The anatomy of a DQG certificate for cyclic CH₄BN with B–H4 at 2.4 Å, (8e, 8o)

The model geometry is Cs, with these bond lengths in Å: C–N 1.46; B–C 1.57; B–N 1.35; C–H1, C–H2 1.10; N–H3 1.01; B–H4 1.19. Angles: H1–C–N 117°, H3–N–C 135°, H4–B–C 156°. Dihedrals: H1–C–N–B 111°, B–C–N–H3 180°, H4–B–C–N 180°. From there B–H4 is set to 2.4 Å, the pieces moving rigidly. H is the Coulomb Hamiltonian of 8 electrons in the 8 natural orbitals of a ¹A′ CASSCF/cc-pVDZ solution, with 7 inner orbitals (6 a′, 1 a″) kept full. This finite model is defined by its integrals in double precision, and its lower bounds say nothing about the continuum.

Orbitals (Cs labels; main atomic weights):
1 (a′): σ(C–N, B–N); N 2s 29%, N 2p 28%, B 2p 23%
2 (a′): σ(C–N); N 2p 62%, C 2p 23%
3 (a″): mixed; N 2p 77%, B 2p 19%
4 (a′): σ(B–H4); H4 1s 52%, B 2p 27%
5 (a′): σ*(B–H4); H4 1s 47%, B 2p 25%
6 (a″): mixed; B 2p 56%, N 2p 20%, non-valence 20%
7 (a′): σ*(C–N); C 2p 38%, N 2p 30%, non-valence 10%
8 (a′): σ*(B–N); B 2p 38%, N 2s 24%, N 2p 12%

The determinant Φ with occupations |22220000⟩ lies at −119.1177 hartree. E is H's lowest singlet eigenvalue, in millihartree (mEh) from there, and −E will be called the correlation energy. Which spin and symmetry blocks of the D, Q and G conditions carry the lower bound, and which squares hold its slack?

Energy bounds are rounded outwards (lower ones down, upper ones up). The gaps and percentages that follow come from the printed numbers, except the channels' shares in Φ and Ψ, which are rounded to add up to 100%.

⟨H⟩ is linear in the one- and two-electron density matrices (the moments), so its minimum under conditions that every state obeys is a lower bound, here certified in interval arithmetic. The minimizing moments are called the optimum. With annihilators a, occupations n = a†a and their total N, ⟨B†B⟩ ≥ 0 for any linear combination B of monomials aa (D), a†a† (Q) or a†a (G). For aaa (T1) or a†aa (T2), the three-electron terms cancel in ⟨B†B + BB†⟩ ≥ 0. T2′ is ⟨B†B + CC†⟩ ≥ 0, where C is of type a†aa and B adds single annihilators to it. The moments are spin-invariant, and obey the sum rules ⟨X(N − 8)⟩ = ⟨XS_z⟩ = 0 for X = 1 or a†a. So the 8 electrons form 10 singlet and 18 triplet pairs, as do the 8 holes. The singlet operators are P(p,q) = (a_p↑a_q↓ + a_q↑a_p↓)/√2, P(p,p) = a_p↑a_p↓ and C(p,q) = (a†_p↑a_q↑ + a†_p↓a_q↓)/√2, and the triplets are represented by R(p,q) = a_p↑a_q↑ and M(p,q) = a†_p↑a_q↓. Each condition thus splits into a singlet and a triplet channel, which are matrices with a row for each operator.

Full CI (924 ¹A′ functions) gives a state Ψ with the leading weights |22220000⟩ 0.825, |22202000⟩ 0.135, |22020200⟩ 0.0076, |21120110⟩ 0.0059, |12120101⟩ 0.0050, |20220020⟩ 0.0046 and occupations 1.982, 1.973, 1.965, 1.717, 0.284, 0.035, 0.026, 0.018. Ψ proves E ≤ −149.457 and is numerically exact, so a lower bound's gap to that is its own slack. DQG gives E ≥ −157.16 in 0.4 s, a gap of 7.703 mEh, or 5.2% of the correlation energy.

The multipliers found write H − L = Σ w B†B, with L the bound and w ≥ 0 in mEh, up to the sum rules and the spin average. So in Φ the squares add up to −L = 157.16 mEh. These are the largest, with the leading terms of each normalized B (all such details are uncertified).
block | terms of B that annihilate Φ | its other terms | w | ⟨B†B⟩ in Φ | product
G singlet A′ | 0.59 C(1,8) − 0.45 C(2,7) − 0.41 C(3,6) + … | −0.28 C(4,4) − 0.13 C(6,3) + 0.10 C(1,1) − 0.10 C(7,2) + 0.10 C(3,3) + … | 1653 | 0.036 | 59.5
Q singlet A′ | 0.78 P†(4,5) − 0.58 P†(4,4) + … | −0.23 P†(5,5) + … | 240 | 0.055 | 13.2
G triplet A′ | 0.77 M(4,5) + 0.40 M(5,5) − 0.22 M(1,1) + … | −0.32 M(5,4) + … | 124 | 0.10 | 12.4
G triplet A′ | 0.71 M(1,8) − 0.47 M(3,6) − 0.44 M(2,7) + … | 0.08 M(6,3) − 0.06 M(8,1) + 0.06 M(7,2) + 0.02 M(5,4) − 0.02 M(5,2) + … | 711 | 0.014 | 9.95
That is 60% of the sum.

In Ψ they add up to the gap, and the bound would be exact if every B annihilated Ψ. These are the largest there.
block | terms of B that annihilate Φ | its other terms | w | ⟨B†B⟩ in Ψ | product
G singlet A′ | 0.59 C(1,8) − 0.45 C(2,7) − 0.41 C(3,6) + … | −0.28 C(4,4) − 0.13 C(6,3) + 0.10 C(1,1) − 0.10 C(7,2) + 0.10 C(3,3) + … | 1653 | 0.00036 | 0.595
G singlet A′ | 0.51 C(1,7) − 0.48 C(2,7) − 0.45 C(2,8) + … | −0.14 C(2,2) + 0.13 C(4,4) − 0.04 C(7,2) + 0.03 C(3,3) + 0.03 C(7,1) + … | 832 | 0.00070 | 0.582
G singlet A″ | 0.66 C(3,8) − 0.62 C(1,6) + 0.27 C(1,3) + … | 0.02 C(8,3) + 0.02 C(6,4) + 0.02 C(7,3) − 0.01 C(6,1) + … | 513 | 0.00096 | 0.492
G triplet A′ | 0.71 M(1,8) − 0.47 M(3,6) − 0.44 M(2,7) + … | 0.08 M(6,3) − 0.06 M(8,1) + 0.06 M(7,2) + 0.02 M(5,4) − 0.02 M(5,2) + … | 711 | 0.00048 | 0.341
That is 26% of the sum.

Each channel's share of those two sums, over all its squares before rounding, and the bound without it:
channel | rows | in Φ | in Ψ | E ≥ without it | factor on the gap
D singlet | 36 | 9% | 9% | −161.93 | ×1.62
D triplet | 28 | < 1% | 7% | −158.06 | ×1.12
Q singlet | 36 | 14% | 5% | −161.27 | ×1.53
Q triplet | 28 | < 1% | 4% | −157.32 | ×1.02
G singlet | 64 | 59% | 57% | −672 | ×67.8
G triplet | 64 | 18% | 18% | −165.92 | ×2.14

Without the G singlet, the optimum violates G, for example on orbitals 1 [σ(C–N, B–N)], 2 [σ(C–N)], 7 [σ*(C–N)] and 8 [σ*(B–N)]. Take B₁ = a†₂↑a₁↑, B₂ = a†₂↑a₈↑ and B₃ = a†₇↑a₈↑.
rounded mean of | Ψ | optimum
B₁†B₁ = n₁↑(1−n₂↑) = n₁↑ − n₁↑n₂↑ | 0.013 | 0.161
B₂†B₂ = (1−n₂↑)n₈↑ = n₈↑ − n₂↑n₈↑ | 0.002 | 0.099
B₃†B₃ = (1−n₇↑)n₈↑ = n₈↑ − n₇↑n₈↑ | 0.009 | 0.033
B₁†B₂ = (1 − n₂↑)a†₁↑a₈↑ | 0.000 | 0.122
B₁†B₃ = a†₁↑a₂↑a†₇↑a₈↑ = a†₁↑a†₇↑a₈↑a₂↑ | 0.008 | 0.071
B₂†B₃ = −n₈↑a†₇↑a₂↑ | 0.000 | −0.043
For B = B₁ − B₂ − B₃, the last column gives ⟨B†B⟩ = 0.161 + 0.099 + 0.033 − 2×0.122 − 2×0.071 − 2×0.043 = −0.179, against 0.008 in Ψ.

Without the G triplet, the optimum violates G, for example on orbitals 3 [mixed], 4 [σ(B–H4)], 5 [σ*(B–H4)] and 6 [mixed]. Take B₁ = a†₅↑a₄↓, B₂ = a†₄↑a₅↓ and B₃ = a†₃↑a₆↓.
rounded mean of | Ψ | optimum
B₁†B₁ = n₄↓(1−n₅↑) = n₄↓ − n₄↓n₅↑ | 0.857 | 0.856
B₂†B₂ = (1−n₄↑)n₅↓ = n₅↓ − n₄↑n₅↓ | 0.141 | 0.141
B₃†B₃ = (1−n₃↑)n₆↓ = n₆↓ − n₃↑n₆↓ | 0.010 | 0.015
B₁†B₂ = a†₄↓a₅↑a†₄↑a₅↓ = −a†₄↑a†₄↓a₅↓a₅↑ | 0.346 | 0.347
B₁†B₃ = a†₄↓a₅↑a†₃↑a₆↓ = −a†₃↑a†₄↓a₆↓a₅↑ | 0.014 | 0.073
B₂†B₃ = a†₅↓a₄↑a†₃↑a₆↓ = −a†₃↑a†₅↓a₆↓a₄↑ | 0.007 | 0.015
For B = B₁ − 2B₂ − 2B₃, the last column gives ⟨B†B⟩ = 0.856 + 4×0.141 + 4×0.015 − 4×0.347 − 4×0.073 + 8×0.015 = −0.080, against 0.077 in Ψ.

Without the D singlet, the optimum violates D, for example on orbitals 4 [σ(B–H4)], 5 [σ*(B–H4)] and 6 [mixed]. Take B₁ = a₆↓a₆↑ and B₂ = a₅↓a₄↑.
rounded mean of | Ψ | optimum
B₁†B₁ = n₆↑n₆↓ | 0.010 | 0.011
B₂†B₂ = n₄↑n₅↓ | 0.002 | 0.004
B₁†B₂ = a†₆↑a†₆↓a₅↓a₄↑ | 0.000 | −0.022
In the last column the cross term's size exceeds the Cauchy–Schwarz limit √(0.011×0.004) = 0.007. For B = B₁ + B₂, ⟨B†B⟩ = 0.011 + 0.004 − 2×0.022 = −0.029, against 0.012 in Ψ.

Without the Q singlet, the optimum violates Q, for example on orbitals 2 [σ(C–N)], 4 [σ(B–H4)] and 5 [σ*(B–H4)]. Take B₁ = a†₂↑a†₂↓ and B₂ = a†₄↑a†₅↓.
rounded mean of | Ψ | optimum
B₁†B₁ = (1−n₂↑)(1−n₂↓) = 1 − n₂↑ − n₂↓ + n₂↑n₂↓ | 0.007 | 0.005
B₂†B₂ = (1−n₄↑)(1−n₅↓) = 1 − n₄↑ − n₅↓ + n₄↑n₅↓ | 0.001 | 0.000
B₁†B₂ = a₂↓a₂↑a†₄↑a†₅↓ = a†₄↑a†₅↓a₂↓a₂↑ | 0.000 | −0.022
In the last column B₂ has a mean square of about zero, which by Cauchy–Schwarz leaves no room for such a cross term. For B = B₁ + B₂, ⟨B†B⟩ = 0.005 + 0.000 − 2×0.022 = −0.039, against 0.008 in Ψ.

Without the D triplet, the optimum violates D, for example on orbitals 1 [σ(C–N, B–N)], 3, 6 [mixed] and 8 [σ*(B–N)]. Take B₁ = a₈↑a₁↑ and B₂ = a₆↑a₃↑.
rounded mean of | Ψ | optimum
B₁†B₁ = n₁↑n₈↑ | 0.0020 | 0.0010
B₂†B₂ = n₃↑n₆↑ | 0.0011 | 0.0006
B₁†B₂ = a†₁↑a†₈↑a₆↑a₃↑ | 0.0006 | 0.0015
In the last column the cross term's size exceeds the Cauchy–Schwarz limit √(0.0010×0.0006) = 0.0008. For B = B₁ − B₂, ⟨B†B⟩ = 0.0010 + 0.0006 − 2×0.0015 = −0.0014, against 0.0019 in Ψ.

Dropping a single symmetry block of G gives these lower bounds, and factors on the gap.
symmetry | rows | singlet | triplet
A′ | 40 | −667 (×67.2) | −165.78 (×2.12)
A″ | 24 | −164.66 (×1.97) | −157.28 (×1.02)

Adding three-index channels to DQG, one at a time:
added | rows | E ≥ | gap closed | seconds
T1 doublet | 168 | −152.18 | 65% | 1
T1 quartet | 56 | −155.98 | 15% | 0.5
T2′ doublet | 520 | −149.833 | 95% | 5.8
T2′ quartet | 224 | −152.63 | 59% | 1.1
all four | 968 | −149.832 | 95% | 5.3